Conditions for an energy difference from 2-RDM bounds: two C–H σ bonds and one lone pair of the molecule CB=NO

The molecule CH₄BNO (SMILES CB=NO). Bond lengths in Å: C–H6, C–H7 1.09. We keep 6 electrons in 5 atom-centred combinations of RHF/6-31G orbitals, and freeze the other 24. They are 1 = sp(C→H6), 2 = s(H6), 3 = sp(C→H7), 4 = s(H7), 5 = p(O).

H = Σ h_pq E_pq + ½ Σ (pq|rs)(E_pq E_rs − δ_qr E_ps), where E_pq = a_p†a_q + b_p†b_q, and a and b annihilate up and down electrons. Our bounds are for this finite model, defined by these rounded integrals, with h_pq = h_qp, (pq|rs) = (qp|rs) = (rs|pq) and all others zero. All energies are in millihartree.
h11 = −2182, h22 = −1718, h33 = −2182, h44 = −1718, h55 = −1796, h12 = −402, h13 = −131, h14 = −54, h15 = 3, h23 = −54, h24 = −30, h25 = −6, h34 = −402, h35 = −3, h45 = 6
(11|11) = 770, (11|22) = 484, (11|33) = 645, (11|44) = 377, (11|55) = 126, (22|22) = 818, (22|33) = 377, (22|44) = 263, (22|55) = 113, (33|33) = 770, (33|44) = 484, (33|55) = 126, (44|44) = 818, (44|55) = 113, (55|55) = 778
(12|12) = 14, (13|13) = 69, (14|14) = 5, (23|23) = 5, (34|34) = 14
(11|12) = −3, (11|13) = 30, (11|14) = 17, (11|15) = 2, (11|23) = 8, (11|24) = −5, (11|34) = −23, (11|35) = −1, (11|45) = 1, (22|12) = 23, (22|13) = 26, (22|14) = 12, (22|15) = 1, (22|23) = −15, (22|24) = −6, (22|25) = 1, (22|34) = −7, (33|12) = −23, (33|13) = 30, (33|14) = 8, (33|15) = 1, (33|23) = 17, (33|24) = −5, (33|25) = −1, (33|34) = −3, (33|35) = −2, (44|12) = −7, (44|13) = 26, (44|14) = −15, (44|23) = 12, (44|24) = −6, (44|34) = 23, (44|35) = −1, (44|45) = −1, (55|13) = −4, (55|15) = 4, (55|25) = 2, (55|35) = −4, (55|45) = −2
(12|13) = 6, (12|23) = −2, (12|34) = 2, (13|14) = −5, (13|23) = −5, (13|34) = 6, (14|34) = −2

Let Δ be the energy of the lowest doublet with 5 electrons less that of the lowest singlet with 6, which is an ionization energy within these orbitals. The difference of two lower bounds only estimates Δ. A rigorous window takes each lower bound against the other state's upper bound, so its width is the sum of the two gaps. Which conditions narrow it? The variational 2-RDM (two-electron reduced density matrix) lower bound, or bootstrap, is a semidefinite program. Its unknowns are the one- and two-body moments (expectation values), and it minimizes ⟨H⟩ under conditions that the true state meets. The moments that it finds, the minimizer, need not be those of any state. They can be taken real, and averaged over spin rotations. For an open shell, averaging over rotations makes the program smaller but the bound weaker. We start with the sum rules ⟨N⟩ = 6, ⟨E_pq N⟩ = 6⟨E_pq⟩ and ⟨S²⟩ = 0 for the singlet, or ⟨N⟩ = 5, ⟨E_pq N⟩ = 5⟨E_pq⟩ and ⟨S²⟩ = ¾ for the doublet, and with ⟨O†O⟩ ≥ 0 for every O that removes two electrons (the P condition), adds two (Q) or moves one (G). At each step we try further conditions, going on to larger ones, up to a limit, if none gains much. We shortlist them by their results, and from that list keep for both states the cheapest that narrows the window at least half as much as the best. Where a cost differs between the states we give the larger.

For orbital 1, say, α1 = a1†a1, β1 = b1†b1, α1′ = 1 − α1, n1 = E11, q1 = n1 − 1, S1 is its spin, and s1 projects on single occupation. Numbers are computed in floating point unless they are called proved. Proved bounds are rounded outwards. Unproved energies and gains can be off by 1 in their last digit, as we round them so that they add up. Working uses the printed numbers, an expectation value given without working uses the unrounded moments, and a 0 may be a small number rounded.

The upper bounds come from trial states. Their main configurations are given as the number of electrons in each orbital, with their weights rounded down.
With 6 electrons, the lowest singlet eigenvector is at −8454.334, with 11112 33.6%, 11202 16.1%, 20112 16.1%, 02112 8.2%, 11022 8.2%, 20202 6.8%.
With 5 electrons, the lowest doublet eigenvector is at −7918.783, with 11111 32.4%, 11201 15.9%, 20111 15.9%, 02111 7.6%, 11021 7.6%, 20201 7.0%.
They put Δ at 535.551.

Step 1. P, Q and G leave gaps of 1.024 and 1.674. So the difference of the two lower bounds has an error of −0.650, and the window on Δ has width 2.698.

We look at the singlet. We show a few of the moments, rounded, in units of 10⁻⁴. We mostly pick ones that differ a lot from the trial state's, or that a test below depends on.
moment | meaning | trial state | minimizer
S1·S2 | spin correlation of sp(C→H6) and s(H6) | −4342 | −4368
S1·S3 | spin correlation of sp(C→H6) and sp(C→H7) | 103 | 118
S1·S4 | spin correlation of sp(C→H6) and s(H7) | −112 | −121
S2·S4 | spin correlation of s(H6) and s(H7) | 106 | 118
S3·S4 | spin correlation of sp(C→H7) and s(H7) | −4342 | −4368
E31² | a pair from sp(C→H6) to sp(C→H7) | −67 | −110
E21E31 | electrons from sp(C→H6) to s(H6) and from sp(C→H6) to sp(C→H7) | −82 | −121
Against the trial state, the minimizer changes the terms of H that move no electrons by −1.84. Among the others, it saves most on moving a pair from sp(C→H6) to sp(C→H7) (−0.30).

To find the numbered tests, we scan thousands of simple inequalities at the minimizer, and pick a few that it breaks, favouring short ones with a large estimated gain.

Erdahl's T1 condition is ⟨O†O + OO†⟩ ≥ 0 for any sum O of products of three annihilators. The three-body terms cancel.
(1) This tests the amplitude for moving an electron from s(H6) to sp(C→H7) with the T1 operators u = a1a2b4, v = b1a3a4 and w = a1b2a4, writing (u,v) for ⟨u†v + vu†⟩.
(u,u) = ⟨α1α2β4 + α1′α2′β4′⟩ = ⟨1 − α1 − α2 − β4 + α1α2 + α1β4 + α2β4⟩ = 2
(v,v) = ⟨β1α3α4 + β1′α3′α4′⟩ = ⟨1 − β1 − α3 − α4 + β1α3 + β1α4 + α3α4⟩ = 3
(w,w) = ⟨α1β2α4 + α1′β2′α4′⟩ = ⟨1 − α1 − β2 − α4 + α1β2 + α1α4 + β2α4⟩ = 2834
(u,v) = 0
(u,w) = ⟨−a2†b4†b2a4⟩ = 79
(v,w) = ⟨−a3†b1†b2a1⟩ = 75
For O = 20u + 18v − w, (O,O) = 400(2) + 324(3) + 2834 + 720(0) − 40(79) − 36(75) = −1254, which is impossible. The trial state gives 906. Mixing in 1254/2160 ≈ 58% of the trial state would repair it, so alone it can close at most that much of the gap.

We look at the doublet.
moment | meaning | trial state | minimizer
q2 | excess electrons in s(H6) | −1487 | −1558
q4 | excess electrons in s(H7) | −1487 | −1558
q5 | excess electrons in p(O) | 285 | 554
s5 | p(O) singly occupied | 9714 | 9445
E31 | an electron from sp(C→H6) to sp(C→H7) | −196 | −109
Against the trial state, the minimizer changes the terms of H that move no electrons by −10.74. Among the others, it saves most on moving an electron from sp(C→H6) to sp(C→H7) (−1.57), then an electron from sp(C→H6) to p(O) (−0.56), then an electron from sp(C→H7) to p(O) (−0.56).

(2) X = α1 + α2 + α3 + α4 − 1 takes integer values, so X(X − 1) ≥ 0.
⟨½X(X − 1)⟩ = ⟨1 − α1 − α2 − α3 − α4 + α1α2 + α1α3 + α1α4 + α2α3 + α2α4 + α3α4⟩ = 10000 − 5640 − 4221 − 5640 − 4221 + 3 + 3157 + 2387 + 2387 + 1778 + 3 = −7, which is impossible. The trial state gives 0.4.

(3) This tests the amplitude for moving an electron from sp(C→H6) to sp(C→H7) with the T1 operators u = a1a2a4 and v = a2a3a4.
(u,u) = ⟨α1α2α4 + α1′α2′α4′⟩ = ⟨1 − α1 − α2 − α4 + α1α2 + α1α4 + α2α4⟩ = 10000 − 5640 − 4221 − 4221 + 3 + 2387 + 1778 = 86
(v,v) = ⟨α2α3α4 + α2′α3′α4′⟩ = ⟨1 − α2 − α3 − α4 + α2α3 + α2α4 + α3α4⟩ = 10000 − 4221 − 5640 − 4221 + 2387 + 1778 + 3 = 86
(u,v) = ⟨a3†a1 − a3†a1α2 − a3†a1α4⟩ = −54 − (−75) − (−75) = 96
For O = u − v, (O,O) = 86 + 86 − 2(96) = −20, which is impossible. The trial state gives 0.2.

T2 is like T1, but for products of a creator followed by two annihilators. Braces limit O to some orbitals. Three sets in braces give the orbitals for each of O's three factors. Doublet or quartet limits O to that spin. We can ask that a few orbitals have a positive reduced density matrix, with only the electron numbers and spins that the other orbitals can complete. Its higher moments are new unknowns, shared with any other condition on those orbitals.
A condition's cost is its number of Lagrange multipliers: one for an equation or inequality, and r(r + 1)/2 for each spin block with r rows, which makes 1000 for P, Q and G. Its gain is the rise in the bound when we add it and solve again.
To search for good orbitals for a type of condition, we estimate the gains of many choices for one state, solve with up to three of the most promising, and list the best for that state. Other candidates may just take the orbitals of a numbered test. In all we solve with 25 conditions, and list 12.
condition | cost | singlet's gain | doublet's gain | error | width
(1) alone | 1 | 0.173 | 0.000 | −0.823 | 2.525
(2) alone | 1 | 0.000 | 0.083 | −0.567 | 2.615
(1) with any coefficients | 6 | 0.177 | 0.000 | −0.827 | 2.521
T1 on {2}{4}{1,3} | 13 | 0.005 | 0.160 | −0.495 | 2.533
density matrix of {1,2} | 15 | 0.000 | 0.000 | −0.650 | 2.698
(3) for every choice of orbitals | 30 | 0.000 | 0.173 | −0.477 | 2.525
doublet T2 on {3,4}†{2}{1,3} | 36 | 0.003 | 0.001 | −0.652 | 2.694
T2 on {1,2} | 39 | 0.000 | 0.000 | −0.650 | 2.698
quartet T2 on {1,2,3} | 45 | 0.239 | 0.059 | −0.830 | 2.400
density matrix of {1,2,3} | 103 | 0.800 | 0.317 | −1.133 | 1.581
T1 on {1,2,3,4} | 220 | 0.989 | 0.636 | −1.003 | 1.073
T2 on {3,4}†{1,2}{1,2,3,4} | 355 | 0.473 | 0.191 | −0.932 | 2.034
We keep the density matrix of {1,2,3}, and the gaps become 0.224 and 1.357. The window is narrower, but the two errors cancel less well than before.

Step 2. The doublet has the larger gap.
moment | meaning | trial state | minimizer
q5 | excess electrons in p(O) | 285 | 497
s5 | p(O) singly occupied | 9714 | 9502
q1q3 | excess electrons in sp(C→H6) times excess electrons in sp(C→H7) | −55 | −91
E31 | an electron from sp(C→H6) to sp(C→H7) | −196 | −124
E21q3 | an electron from sp(C→H6) to s(H6), times excess electrons in sp(C→H7) | 1326 | 1246

The negative eigenvalues of the whole T1 matrix, over spin orbitals, add up to −436 in those units, with most weight on products of the orbitals 125 (13%), 134 (10%), 234 (10%) and 345 (9%). Those of T2 add up to −1526, led by 2†34 (4%), 1†34 (4%), 3†12 (4%) and 5†12 (3%).

(4) This tests the amplitude for moving an electron from sp(C→H6) to s(H6) with the T2 operators u = b2†a3a4, v = b1†a3a4 and w = b5†a3a4.
(u,u) = ⟨β2′α3α4 + β2α3′α4′⟩ = ⟨β2 − β2α3 − β2α4 + α3α4⟩ = 48
(v,v) = ⟨β1′α3α4 + β1α3′α4′⟩ = ⟨β1 − β1α3 − β1α4 + α3α4⟩ = 85
(w,w) = ⟨α3α4β5′ + α3′α4′β5⟩ = ⟨β5 + α3α4 − α3β5 − α4β5⟩ = 132
(u,v) = ⟨b2†b1 − b2†b1α3 − b2†b1α4⟩ = 64
(u,w) = ⟨b5†b2 − b5†b2α3 − b5†b2α4⟩ = 20
(v,w) = ⟨b5†b1 − b5†b1α3 − b5†b1α4⟩ = −21
For O = 5u − 4v − w, (O,O) = 25(48) + 16(85) + 132 − 40(64) − 10(20) + 8(−21) = −236, which is impossible. The trial state gives 276. So alone it can close at most 236/512 ≈ 46% of the gap.

(5) This tests the amplitude for moving an electron from s(H6) to s(H7) with the T1 operators u = a1a2a3 and v = a1a3a4.
(u,u) = ⟨α1α2α3 + α1′α2′α3′⟩ = ⟨1 − α1 − α2 − α3 + α1α2 + α1α3 + α2α3⟩ = 41
(v,v) = ⟨α1α3α4 + α1′α3′α4′⟩ = ⟨1 − α1 − α3 − α4 + α1α3 + α1α4 + α3α4⟩ = 44
(u,v) = ⟨a4†a2 − a4†a2α1 − a4†a2α3⟩ = 52
For O = u − v, (O,O) = 41 + 44 − 2(52) = −19, which is impossible. The trial state gives 1.4.

We solve with 15 conditions, and list 8.
condition | cost | singlet's gain | doublet's gain | error | width
(4) alone | 1 | 0.000 | 0.015 | −1.118 | 1.566
(5) with any coefficients | 3 | 0.000 | 0.130 | −1.003 | 1.451
(4) with any coefficients | 6 | 0.000 | 0.016 | −1.117 | 1.565
(5) for every choice of orbitals | 30 | 0.000 | 0.170 | −0.963 | 1.411
T2 on {1,2} | 39 | 0.000 | 0.000 | −1.133 | 1.581
density matrix of {1,3,4} | 103 | 0.166 | 0.430 | −0.869 | 0.985
T1 on {1,2,3,4} | 220 | 0.204 | 0.637 | −0.700 | 0.740
doublet T2 on {1,2,3,4}†{4}{1,2,3,4} | 406 | 0.064 | 0.093 | −1.104 | 1.424
We keep the density matrix of {1,3,4}, and the gaps become 0.058 and 0.927.

Step 3. The doublet has the larger gap.
moment | meaning | trial state | minimizer
q1q3 | excess electrons in sp(C→H6) times excess electrons in sp(C→H7) | −55 | −80
S1·S5 | spin correlation of sp(C→H6) and p(O) | −16 | −81
S3·S5 | spin correlation of sp(C→H7) and p(O) | −16 | −81
E31 | an electron from sp(C→H6) to sp(C→H7) | −196 | −137
E42 | an electron from s(H6) to s(H7) | 354 | 392

(6) This tests the amplitude for moving an electron from s(H6) to s(H7) with the T1 operators u = a1a2a3, v = a1a3a4 and w = a2a3a4.
(u,u) = ⟨α1α2α3 + α1′α2′α3′⟩ = ⟨1 − α1 − α2 − α3 + α1α2 + α1α3 + α2α3⟩ = 40
(v,v) = ⟨α1α3α4 + α1′α3′α4′⟩ = ⟨1 − α1 − α3 − α4 + α1α3 + α1α4 + α3α4⟩ = 40
(w,w) = ⟨α2α3α4 + α2′α3′α4′⟩ = ⟨1 − α2 − α3 − α4 + α2α3 + α2α4 + α3α4⟩ = 73
(u,v) = ⟨a4†a2 − a4†a2α1 − a4†a2α3⟩ = 48
(u,w) = ⟨−a4†a1 + a4†a1α2 + a4†a1α3⟩ = −61
(v,w) = ⟨−a2†a1 + a2†a1α3 + a2†a1α4⟩ = −59
For O = 5u − 4v + w, (O,O) = 25(40) + 16(40) + 73 − 40(48) + 10(−61) − 8(−59) = −345, which is impossible. The trial state gives 35.

T2′ extends T2 by letting each of its two squares add its own single annihilators, on any of the same orbitals, to O.
We solve with 14 conditions, and list 6.
condition | cost | singlet's gain | doublet's gain | error | width
(6) with any coefficients | 6 | 0.000 | 0.131 | −0.738 | 0.854
T2 on {1,2} | 39 | 0.000 | 0.000 | −0.869 | 0.985
(6) for every choice of orbitals | 120 | 0.000 | 0.132 | −0.737 | 0.853
quartet T2 on {1,2,3,4} | 300 | 0.052 | 0.347 | −0.574 | 0.586
T2′ on {1,2,4,5}†{4}{1,3} | 387 | 0.000 | 0.026 | −0.843 | 0.959
doublet T2 on {1,2}†{1,3,4}{2,3,4} | 406 | 0.008 | 0.117 | −0.760 | 0.860
We keep quartet T2 on {1,2,3,4}, and the gaps become 0.006 and 0.580.

Step 4. The doublet has the larger gap.
moment | meaning | trial state | minimizer
q5 | excess electrons in p(O) | 285 | 439
s5 | p(O) singly occupied | 9714 | 9559
q4q5 | excess electrons in s(H7) times excess electrons in p(O) | −114 | −181
S3·S5 | spin correlation of sp(C→H7) and p(O) | −16 | −49
E31 | an electron from sp(C→H6) to sp(C→H7) | −196 | −145

(7) This tests the amplitude for moving two electrons from sp(C→H6) and s(H6) to sp(C→H7) and p(O) with the T1 operators u = a3a4a5, v = a1a2a5 and w = a1a2a4.
(u,u) = ⟨α3α4α5 + α3′α4′α5′⟩ = ⟨1 − α3 − α4 − α5 + α3α4 + α3α5 + α4α5⟩ = 4
(v,v) = ⟨α1α2α5 + α1′α2′α5′⟩ = ⟨1 − α1 − α2 − α5 + α1α2 + α1α5 + α2α5⟩ = 4
(w,w) = ⟨α1α2α4 + α1′α2′α4′⟩ = ⟨1 − α1 − α2 − α4 + α1α2 + α1α4 + α2α4⟩ = 72
(u,v) = ⟨a3†a4†a2a1⟩ = −4
(u,w) = ⟨−a3†a5†a2a1⟩ = −26
(v,w) = ⟨−a5†a4 + a5†a4α1 + a5†a4α2⟩ = 21
For O = 4u − 3v + 2w, (O,O) = 16(4) + 9(4) + 4(72) − 24(−4) + 16(−26) − 12(21) = −184, which is impossible. The trial state gives 200.

We solve with 17 conditions, and list 8.
condition | cost | singlet's gain | doublet's gain | error | width
(7) with any coefficients | 6 | 0.000 | 0.017 | −0.557 | 0.569
T2 on {1,2} | 39 | 0.000 | 0.000 | −0.574 | 0.586
density matrix of {3,4,5} | 103 | 0.000 | 0.084 | −0.490 | 0.502
T1 on {1,3}{2,4}{4,5} | 126 | 0.000 | 0.119 | −0.455 | 0.467
quartet T2 on {1,2,3,5} | 300 | 0.000 | 0.052 | −0.522 | 0.534
density matrix of {1,3,4,5} | 750 | 0.002 | 0.379 | −0.197 | 0.205
all of T1 | 875 | 0.003 | 0.395 | −0.182 | 0.188
T2 on {1,2,3,4,5}†{1,3}{2,4} | 1030 | 0.000 | 0.123 | −0.451 | 0.463
We keep the density matrix of {1,3,4,5}, and the gaps become 0.004 and 0.201.

For comparison, P, Q and G would leave 0.024 and 0.391 with all of T1 at a cost of 875, or 0.000 and 0.014 with all of T2′ at a cost of 10455.

For the member of the multiplet with Sz = S, which S₊ annihilates, instead of the average over rotations, P, Q and G alone would cost 2795 and leave an energy gap of 1.100 for the doublet.

For the conditions that we kept, the Lagrange multipliers write H as a constant plus terms with nonnegative expectation values (a sum-of-squares certificate, too long to print). Rounding them and the trial states, checking in exact arithmetic and rounding the result outwards proves −8454.339 ≤ E(singlet) ≤ −8454.334 and −7918.984 ≤ E(doublet) ≤ −7918.782.
So 535.350 ≤ Δ ≤ 535.557.